A particle in a polyiamond of 23 triangles

·· ·· ·· ▲A ▼B ▲C ·· ··
▲D ▼E ▲F ▼G ▲H ▼I ▲J ▼K
▼L ▲M ▼N ▲O ▼P ▲Q ▼R ▲S
·· ·· ·· ▼T ▲U ▼V ▲W ··

These equilateral triangles of side 1 are joined along their common edges. Bound the lowest eigenvalue λ₁ of the continuum −∇² with hard walls. Which corners limit the accuracy?

Bounds are rounded outwards (lower ones down, upper ones up), and the tabulated levels μ are rounded down. Gaps come from the printed bounds.

The area is 23√3/4, so Faber–Krahn gives λ₁ ≥ 1.824. Along the three lattice directions, chord lengths ℓ are at most (4, 4, 3) in G, H, P and Q; (4, 3, 3) in F, I, J, N, O and R; (4, 3, 2) in A, E, M and V. Each chord costs at least π²/ℓ², |∇ψ|² is 2/3 of the three squared derivatives' sum, and no triangle, listed or not, has a smaller Σ1/ℓ² than the first, so λ₁ ≥ (2π²/3)(1/16 + 1/16 + 1/9) ≥ 1.553.

Crouzeix–Raviart functions are linear on each triangle and match only at edge midpoints. Their lowest level μ obeys μu = 16u − 4s, where s sums u over the other edges of an edge's two triangles. By Collatz–Wielandt, the largest s/u for any positive u on the 27 inner edges bounds μ from below:

edge | u | s | s/u ≤
AB | 17 | 43 + 17 = 60 | 3.530
AG | 43 | 17 + 59 + 74 = 150 | 3.489
BC | 17 | 17 + 42 = 59 | 3.471
CI | 42 | 17 + 73 + 56 = 146 | 3.477
DE | 13 | 8 + 36 = 44 | 3.385
DL | 8 | 13 + 13 = 26 | 3.250
EF | 36 | 13 + 59 + 54 = 126 | 3.500
FG | 59 | 43 + 36 + 54 + 74 = 207 | 3.509
FN | 54 | 36 + 59 + 36 + 60 = 191 | 3.538
GH | 74 | 43 + 59 + 73 + 86 = 261 | 3.528
HI | 73 | 42 + 74 + 86 + 56 = 258 | 3.535
HP | 86 | 74 + 73 + 77 + 80 = 304 | 3.535
IJ | 56 | 42 + 73 + 31 + 52 = 198 | 3.536
JK | 31 | 56 + 52 = 108 | 3.484
JR | 52 | 56 + 31 + 63 + 33 = 183 | 3.520
LM | 13 | 8 + 36 = 44 | 3.385
MN | 36 | 54 + 13 + 60 = 127 | 3.528
NO | 60 | 54 + 36 + 77 + 45 = 212 | 3.534
OP | 77 | 86 + 60 + 45 + 80 = 271 | 3.520
OT | 45 | 60 + 77 + 21 = 158 | 3.512
PQ | 80 | 86 + 77 + 63 + 56 = 282 | 3.525
QR | 63 | 52 + 80 + 56 + 33 = 221 | 3.508
QV | 56 | 80 + 63 + 29 + 25 = 197 | 3.518
RS | 33 | 52 + 63 = 115 | 3.485
TU | 21 | 45 + 29 = 74 | 3.524
UV | 29 | 56 + 21 + 25 = 102 | 3.518
VW | 25 | 56 + 29 = 85 | 3.400

So μ ≥ 16 − 4×191/54 = 50/27, from FN. Liu's bound 1/λ₁ ≤ 1/μ + (0.1893h)² allows for what such functions miss on triangles of side h. With h = 1 it gives λ₁ ≥ 1.736. From above, take a continuous piecewise linear ψ with these values on the lattice with h = 1/2, where dots lie on the wall:

                 ·   ·   ·
               ·   5   5   ·
     ·   ·   ·   9  12   9   ·   ·   ·
   ·   3   7  12  17  17  11   4   ·
 ·   3   7  12  18  20  16   9   ·
   ·   3   7  12  17  17  11   4   ·
     ·   ·   ·   9  13  10   ·   ·   ·
               ·   5   6   3   ·
                 ·   ·   ·   ·   ·

With Σψ² = 3873 and Σψψ′ = 9915 over neighbouring pairs, λ₁ ≤ 32(11619 − 9915)/(11619 + 9915) ≤ 2.533. On finer meshes, the same two methods give:

h | edges | μ | lower | upper | gap/upper | time
1/2 | 123 | 2.170 | 2.128 | 2.523 | 16% | 8 ms
1/4 | 522 | 2.260 | 2.248 | 2.380 | 5.5% | 10 ms
1/8 | 2148 | 2.292 | 2.289 | 2.336 | 2.0% | 30 ms
1/16 | 8712 | 2.3048 | 2.304 | 2.321 | 0.73% | 0.4 s (also bounding λ₂ to λ₅)

The finest mesh also proves λ₂ ≥ ρ = 5.13. For a normalized trial state u of energy Λ < ρ and a field σ with div σ = −Λu, let η² = ∫|σ − ∇u|². Lehmann–Goerisch gives 1/λ₁ ≤ 1/Λ + ρη²/(Λ²(ρ − Λ)).

degree | triangles | η² | lower | upper Λ | gap/upper | time
2 | 92 | 0.0284 | 2.281 | 2.3328 | 2.2% | 10 ms
4 | 92 | 0.0063 | 2.304 | 2.3162 | 0.53% | 10 ms
2 | 200, graded | 0.0045 | 2.3081 | 2.3163 | 0.35% | 10 ms
4 | 308, graded | 3.14×10⁻⁵ | 2.312132 | 2.312190 | 0.0025% | 40 ms

At a corner of angle θ, ψ grows as r to the power 180°/θ. With degree 4 and no grading, the small triangles that touch singular corners hold these shares of η²:

corner shared by | angle | exponent | share
QRSVW | 300° | 3/5 | 59.4%
MNOT | 240° | 3/4 | 13.1%
AEFG | 240° | 3/4 | 12.5%
CIJK | 240° | 3/4 | 9.0%
JKRS | 240° | 3/4 | 5.5%
the other six together | – | – | 0.2%

The rest of the mesh holds 0.3%.